Ten strictly correlated electrons in a power-law dot with an exponential core

In the continuous plane, ten electrons have a density ρ that is the sum of a part ∝ exp(−2r), holding 1.5, and a part ∝ (1 + r²/16)⁻⁵, holding 8.5. Pairs at distance d repel with w = 1/d. V is the least mean repulsion of any plan, a joint distribution of the 10 positions with density ρ.

Bounds on V are rounded outwards (lower ones down, upper ones up), and percentages come from the printed numbers unless stated otherwise.

A first bound uses only ∫r²ρ = 1.5·1.5 + 8.5·(16/3) = 571/12. As Σ_{i<j} d² = 10Σ|r_i|² − |Σr_i|², the mean d² of the 45 pairs is at most (2/9)·(571/12) ≈ 10.6, and since w is falling and convex in d², V is at least 45 times w at that d²: V ≥ 13.8.

Upper bounds. The mean number N(r) within r is 1, 2, … at r = 0.530, 0.814, 1.07, 1.32, 1.59, 1.88, 2.22, 2.67, 3.38. Cut ρ into 2000 thin annuli of equal weight, deal them into 200 equally likely configurations, optimize each one's angles and rotate it at random. Placing electrons at N(r) = t, 1 + t, 2 + t, … for 0 < t < 1 gives V ≤ 20.1943, the zigzag t, 2 − t, 2 + t, 4 − t, 4 + t, … gives 20.1020, and annealing the deal gives 20.0747 (5 s).

Lower bounds. Suppose w ≥ g = u(r) + u(r′) + Σ_{l≤L} K_l(r, r′) cos lθ at all radii and mutual angles θ, where each kernel K_l is positive semidefinite. Summed over all pairs and self-pairs, its term is a sum of squared multipole moments, which average at least those of ρ (zero for l > 0). So V ≥ 9∫ρu + ½∬ρρK₀ − ½Σ∫ρK_l(r, r). A semidefinite program finds g in 18 radial splines, and interval arithmetic checks it everywhere, lowering it slightly where needed. Gaps to the best plan are relative to its repulsion:
L | unknowns | V ≥ | gap | time | g at r = r′ = 1.6
0 | 171 | 15.2554 | 24% | 4 s | 0.312
1 | 342 | 18.7790 | 6.5% | 5 s | 0.437 + 0.168 cos θ
2 | 513 | 19.7546 | 1.6% | 8 s | 0.507 + 0.266 cos θ + 0.072 cos 2θ
3 | 684 | 20.0187 | 0.28% | 9 s | 0.547 + 0.328 cos θ + 0.115 cos 2θ + 0.032 cos 3θ
4 | 855 | 20.0613 | 0.067% | 13 s | 0.568 + 0.359 cos θ + 0.141 cos 2θ + 0.048 cos 3θ + 0.011 cos 4θ
6 | 1197 | 20.0620 | 0.063% | 19 s | 0.568 + 0.358 cos θ + 0.140 cos 2θ + 0.047 cos 3θ + 0.010 cos 4θ
Terms of g under 0.0005 in size are left out.

So 20.0620 ≤ V ≤ 20.0747. What follows is uncertified. In the best plan, multipole fluctuations account for 4% of the unrounded gap (l = 0), 21% (l = 1), 6% (l = 2), 5% (l = 3) and 5% (l = 4). The rest is any other l, w − g on the plan's pairs, and discretization.

The bound's derivative approximates the Kantorovich potential v = δV/δρ; a trap −v would balance the repulsion. The last three columns are averages over the best plan, for an electron at r and for the count within r:
r | N(r) | ρ | v − v(5) | r² × outward force | distance to nearest neighbour | count's variance
0.21 | 0.19 | 1.3 | 4.88 | 0.03 | 1.0 | 0.16
0.39 | 0.59 | 1.1 | 4.72 | 0.17 | 1.0 | 0.24
0.7 | 1.58 | 0.82 | 4.29 | 0.79 | 1.0 | 0.28
0.96 | 2.56 | 0.65 | 3.85 | 1.60 | 1.1 | 0.35
1.2 | 3.52 | 0.53 | 3.43 | 2.51 | 1.2 | 0.25
1.5 | 4.68 | 0.40 | 2.93 | 3.72 | 1.3 | 0.68
1.7 | 5.40 | 0.33 | 2.61 | 4.43 | 1.4 | 0.44
2 | 6.38 | 0.24 | 2.17 | 5.40 | 1.6 | 0.36
2.4 | 7.44 | 0.15 | 1.68 | 6.39 | 1.8 | 0.59
2.9 | 8.40 | 0.085 | 1.18 | 7.43 | 2.1 | 0.24
3.9 | 9.41 | 0.024 | 0.482 | 8.39 | 2.8 | 0.24
5 | 9.80 | 0.0062 | 0 | 8.82 | 3.7 | 0.16

How closely the rounded series for g follow w at r = r′ = 1.6 (rounded and not yet lowered, they can slightly exceed it):
θ | w | L = 1 | L = 2 | L = 4 | L = 6
15° | 2.394 | 0.599 | 0.826 | 1.076 | 1.073
30° | 1.207 | 0.582 | 0.773 | 0.944 | 0.943
45° | 0.817 | 0.556 | 0.695 | 0.777 | 0.778
60° | 0.625 | 0.521 | 0.604 | 0.624 | 0.625
75° | 0.513 | 0.480 | 0.513 | 0.510 | 0.511
90° | 0.442 | 0.437 | 0.435 | 0.438 | 0.438
105° | 0.394 | 0.394 | 0.376 | 0.392 | 0.392
120° | 0.361 | 0.353 | 0.338 | 0.361 | 0.361
150° | 0.324 | 0.292 | 0.313 | 0.322 | 0.323
180° | 0.312 | 0.269 | 0.313 | 0.313 | 0.313

Each program's dual is a relaxed pair distribution. In any plan 10 + 2⟨Σ_{i<j} cos lθ⟩ is a mean square, but these distributions need to keep it nonnegative only for l ≤ L:
l | L = 1 | L = 2 | L = 4 | L = 6 | plan
1 | 0.1 | 0.3 | 0.4 | 0.4 | 0.3
2 | −71 | 1.5 | 0.5 | 0.6 | 0.3
3 | 32 | −58 | 2.9 | 3 | 2.1
4 | 79 | 46 | 6 | 5 | 4
5 | −24 | 10 | 2.3 | 3 | 1.8
6 | −38 | 52 | 37 | 41 | 34

Some of the plan's configurations, as radii and angles from the outermost, with their repulsion before rounding:
3.4 at 0°, 3.3 at 129°, 2.6 at 280°, 2.5 at 208°, 1.4 at 95°, 1.4 at 33°, 1.1 at 324°, 1.1 at 164°, 0.90 at 244°, 0.15 at 62°: repulsion 20.1
3.9 at 0°, 3.1 at 145°, 2.4 at 283°, 2.2 at 216°, 1.6 at 39°, 1.5 at 99°, 1.2 at 333°, 0.95 at 168°, 0.76 at 255°, 0.27 at 55°: repulsion 20.2
4.3 at 0°, 2.9 at 155°, 2.3 at 286°, 2.0 at 222°, 1.8 at 44°, 1.5 at 105°, 1.2 at 341°, 0.88 at 171°, 0.68 at 264°, 0.36 at 57°: repulsion 20.1
4.8 at 0°, 2.8 at 165°, 2.2 at 291°, 1.9 at 50°, 1.9 at 228°, 1.6 at 110°, 1.3 at 348°, 0.83 at 174°, 0.62 at 274°, 0.43 at 61°: repulsion 20.0
7.1 at 0°, 2.6 at 167°, 2.3 at 291°, 2.1 at 50°, 1.7 at 228°, 1.5 at 110°, 1.4 at 349°, 0.71 at 173°, 0.62 at 281°, 0.50 at 54°: repulsion 19.6